Bounds on the spin states of two spin-1/2 ions joined by two ligands at 90°

The cluster has six orbitals and 10 electrons, with model parameters in eV:
- ions A and B: orbital d₁ at ε = 0; U = 3
- ligands L and M: orbitals x and y at ε = −6; U = 4, J = 1.2
Each atom has Σ εᵢnᵢ + U Σ nᵢ↑nᵢ↓, plus Kanamori's (U − 5J/2)nᵢnⱼ − 2J Sᵢ·Sⱼ + J(c†ᵢ↑c†ᵢ↓cⱼ↓cⱼ↑ + h.c.) for each pair of its orbitals. The hopping −t Σσ (c†ᵢσ cⱼσ + h.c.) has t = 0.57 for A(d₁)–L(x), A(d₁)–L(y), B(d₁)–L(y), A(d₁)–M(x), A(d₁)–M(y) and B(d₁)–M(y); t = −0.57 for B(d₁)–L(x) and B(d₁)–M(x); t = −0.1 for A(d₁)–B(d₁).

E(S) is this finite model's lowest energy with total spin S, measured from −24 eV, the rounded minimum without hopping. Which spin is lowest, and how much of the Hilbert space does a proof need?

Bounds are rounded outwards (lower ones down, upper ones up, after a tiny safety margin that can shift even round values). Differences and percentages come from the printed numbers.

Write n(s) for an atom with n electrons and spin s. The atomic multiplets used below are
- A and B: 0(0) at 0; 1(1/2) at 0; 2(0) at 3
- L and M: 2(1) at −11.6; 2(0) at −9.2 and −6.8; 3(1/2) at −12; 4(0) at −12

Sort the states of spin S into classes by the multiplet on each atom, merging classes that differ by a symmetry of the bond pattern. If a state's parts have lengths xₖ, then ⟨H⟩ ≥ Σ fₖxₖ² − 2Σ τₖₗxₖxₗ, where fₖ is class k's atomic energy and τₖₗ, for l < k, is the norm of the hopping between two classes. So this comparison matrix's lowest eigenvalue bounds E(S) from below. The matrix has six classes for S = 0 and four classes for S = 1. Hopping within a class lowers f by the amount shown.

class | A L M B | f | τ to earlier rows, S = 0 | τ to earlier rows, S = 1 | x² at the bound, S = 0 | true weight
1 | 1(1/2) 4(0) 4(0) 1(1/2) | 0 | – | – | 0.688 | 0.808
2 | 2(0) 4(0) 3(1/2) 1(1/2) | 3 | 1.61 to 1, 0.100 within | 1.61 to 1, 0.100 within | 0.243 | 0.180
3 | 2(0) 4(0) 4(0) 0(0) | 3 | 0.200 to 1, 1.61 to 2 | no such state | 0.057 | 0.004
4 | 2(0) 3(1/2) 3(1/2) 2(0) | 6 | 1.14 to 2 | 1.14 to 2 | 0.007 | 0.005
5 | 2(0) 4(0) 2(1) 2(0) | 6.4 | no such state | 1.14 to 2 | – | –
6 | 2(0) 4(0) 2(0) 2(0) | 8.8 | 1.14 to 2 | no such state | 0.003 | 0.003
7 | 2(0) 4(0) 2(0) 2(0) | 11.2 | 1.14 to 2 | no such state | 0.002 | 0.00002

With their entries unrounded, the matrices' lowest eigenvalues are at least −1.0167 and −0.7848. Next, keep all states below a cut in f. Alone they give an upper bound. Keeping their coupling to the rest, whose own block is replaced by floors from its comparison matrix, gives a lower bound. For S = 0 the cuts keep 1, 11 and 19 of 21 states. The last row is a verified diagonalization, and the others took 0.06 s in all.

method | E(0) | E(1)
classes by charge alone | ≥ −0.9912 | ≥ −0.7848
classes by multiplet | ≥ −1.0167 | ≥ −0.7848
cut at 1 eV | [−1.017, 0.001] | [−0.785, 0.001]
cut at 6 eV | [−0.7717, −0.7158] | [−0.7667, −0.7025]
cut at 10 eV | [−0.7717, −0.7714] | [−0.7667, −0.7666]
all states | [−0.77163, −0.77162] | [−0.76661, −0.76660]

For S = 0 the multiplet bound misses the last row's upper end by 0.24508 eV, or 32% of |E(0)|, which measures the gain from hopping. Making the true state's couplings between classes all negative changes nothing, so the slack comes from its parts not attaining the norms and floors. Finer classes needn't help: for S = 0, splitting the charge classes by multiplet lowers the bound. The ground state is a singlet, and the triplet is 5.01 to 5.03 meV higher. Given its upper bound, the rows down to the cut at 6 eV already exclude the other spin shown.

With every hopping scaled, the bound by multiplet and a numerical eigenvector give these brackets.

factor | E(0) | E(1) | width/|E(0)|
0.25 | [−0.0578, −0.0544] | [−0.05410, −0.05365] | 6.3%
0.5 | [−0.244, −0.211] | [−0.2123, −0.2091] | 16%
1.5 | [−2.169, −1.550] | [−1.587, −1.545] | 40%
2 | [−3.498, −2.459] | [−2.520, −2.451] | 42%